Testing seven moments of three boson modes

The a are boson annihilation operators. Does any state have these means?
  (a) ⟨a₂†a₂⟩ = 1, ⟨a₁²a₂²⟩ = 0, ⟨a₂²a₃²⟩ = 0, ⟨a₁†²a₁²⟩ = 0.16, ⟨a₂†²a₂²⟩ = 0.64, ⟨a₃†²a₁²⟩ = −0.16, ⟨a₃†²a₃²⟩ = 0.16
  (b) ⟨a₂†a₂⟩ = 0.54, ⟨a₁²a₂²⟩ = −0.9, ⟨a₂²a₃²⟩ = 0.7, ⟨a₁†²a₁²⟩ = 0.3, ⟨a₂†²a₂²⟩ = 0.94, ⟨a₃†²a₁²⟩ = −0.4, ⟨a₃†²a₃²⟩ = 0.56
  (c) ⟨a₂†a₂⟩ = 0.3, ⟨a₁²a₂²⟩ = −1.2, ⟨a₂²a₃²⟩ = 0, ⟨a₁†²a₁²⟩ = 0.4, ⟨a₂†²a₂²⟩ = 0.4, ⟨a₃†²a₁²⟩ = 0.5, ⟨a₃†²a₃²⟩ = 1.3
  (d) ⟨a₂†a₂⟩ = 0.7, ⟨a₁²a₂²⟩ = −0.3, ⟨a₂²a₃²⟩ = −0.3, ⟨a₁†²a₁²⟩ = 0.2, ⟨a₂†²a₂²⟩ = 0.4, ⟨a₃†²a₁²⟩ = −0.2, ⟨a₃†²a₃²⟩ = 0.2

(a) For A = x₁·a₁² + x₂·a₂†² + x₃·a₃² with real x, every state has ⟨A†A⟩ = xᵀMx ≥ 0. Here Mᵢⱼ is the real part of ⟨Oᵢ†Oⱼ⟩, for the operators O in A. The given means are real, so the adjoint of each operator has the same mean:
  M₁₁ = ⟨a₁†²a₁²⟩; M₁₂ = ⟨a₁²a₂²⟩; M₁₃ = ⟨a₃†²a₁²⟩
  M₂₂ = 2 + 4⟨a₂†a₂⟩ + ⟨a₂†²a₂²⟩; M₂₃ = ⟨a₂²a₃²⟩
  M₃₃ = ⟨a₃†²a₃²⟩
With the given numbers, M = [[0.16, 0, −0.16], [0, 6.64, 0], [−0.16, 0, 0.16]]. No principal 2 × 2 minor is negative. Completing squares,
  25xᵀMx = 166x₂² + 4(x₁ − x₃)².

No square has a negative coefficient, which proves nothing by itself. But the means are those of (1 + a₁† − 2a₂† − a₃† − a₁†a₂† − a₁†a₃† + a₁†² − 2a₂†a₃† − 2a₂†² − a₃†²)|0⟩, of squared norm 25.

(b) With the given numbers, M = [[0.3, −0.9, −0.4], [−0.9, 5.1, 0.7], [−0.4, 0.7, 0.56]]. Completing squares,
  50xᵀMx = (5/3)(3x₁ − 9x₂ − 4x₃)² + (1/12)(−75x₂ + 4x₃)² − (1395/4)x₂².

The squared forms are independent, so a negative coefficient makes xᵀMx negative for some x, and no state has these means. For example, A = 6a₁² + a₂†² + 3a₃² demands 2 + 4⟨a₂†a₂⟩ + 12⟨a₁²a₂²⟩ + 36⟨a₃†²a₁²⟩ + 36⟨a₁†²a₁²⟩ + 6⟨a₂²a₃²⟩ + ⟨a₂†²a₂²⟩ + 9⟨a₃†²a₃²⟩ ≥ 0, but 2 + 4·0.54 + 12·(−0.9) + 36·(−0.4) + 36·0.3 + 6·0.7 + 0.94 + 9·0.56 = −0.06.

(c) With the given numbers, M = [[0.4, −1.2, 0.5], [−1.2, 3.6, 0], [0.5, 0, 1.3]]. Completing squares,
  10xᵀMx = 4(−x₁ + 3x₂)² + (1/13)(5x₁ + 13x₃)² − (25/13)x₁².

No state has these means: A = 2a₁² + a₂†² − a₃² demands 2 + 4⟨a₂†a₂⟩ + 4⟨a₁²a₂²⟩ − 4⟨a₃†²a₁²⟩ + 4⟨a₁†²a₁²⟩ − 2⟨a₂²a₃²⟩ + ⟨a₂†²a₂²⟩ + ⟨a₃†²a₃²⟩ ≥ 0, but 2 + 4·0.3 + 4·(−1.2) − 4·0.5 + 4·0.4 + 0.4 + 1.3 = −0.3.

(d) With the given numbers, M = [[0.2, −0.3, −0.2], [−0.3, 5.2, −0.3], [−0.2, −0.3, 0.2]]. Completing squares,
  10xᵀMx = (1/2)(2x₁ − 3x₂ − 2x₃)² + (1/190)(95x₂ − 12x₃)² − (72/95)x₃².

No state has these means: A = 5a₁² + a₂†² + 5a₃² demands 2 + 4⟨a₂†a₂⟩ + 10⟨a₁²a₂²⟩ + 50⟨a₃†²a₁²⟩ + 25⟨a₁†²a₁²⟩ + 10⟨a₂²a₃²⟩ + ⟨a₂†²a₂²⟩ + 25⟨a₃†²a₃²⟩ ≥ 0, but 2 + 4·0.7 + 10·(−0.3) + 50·(−0.2) + 25·0.2 + 10·(−0.3) + 0.4 + 25·0.2 = −0.8.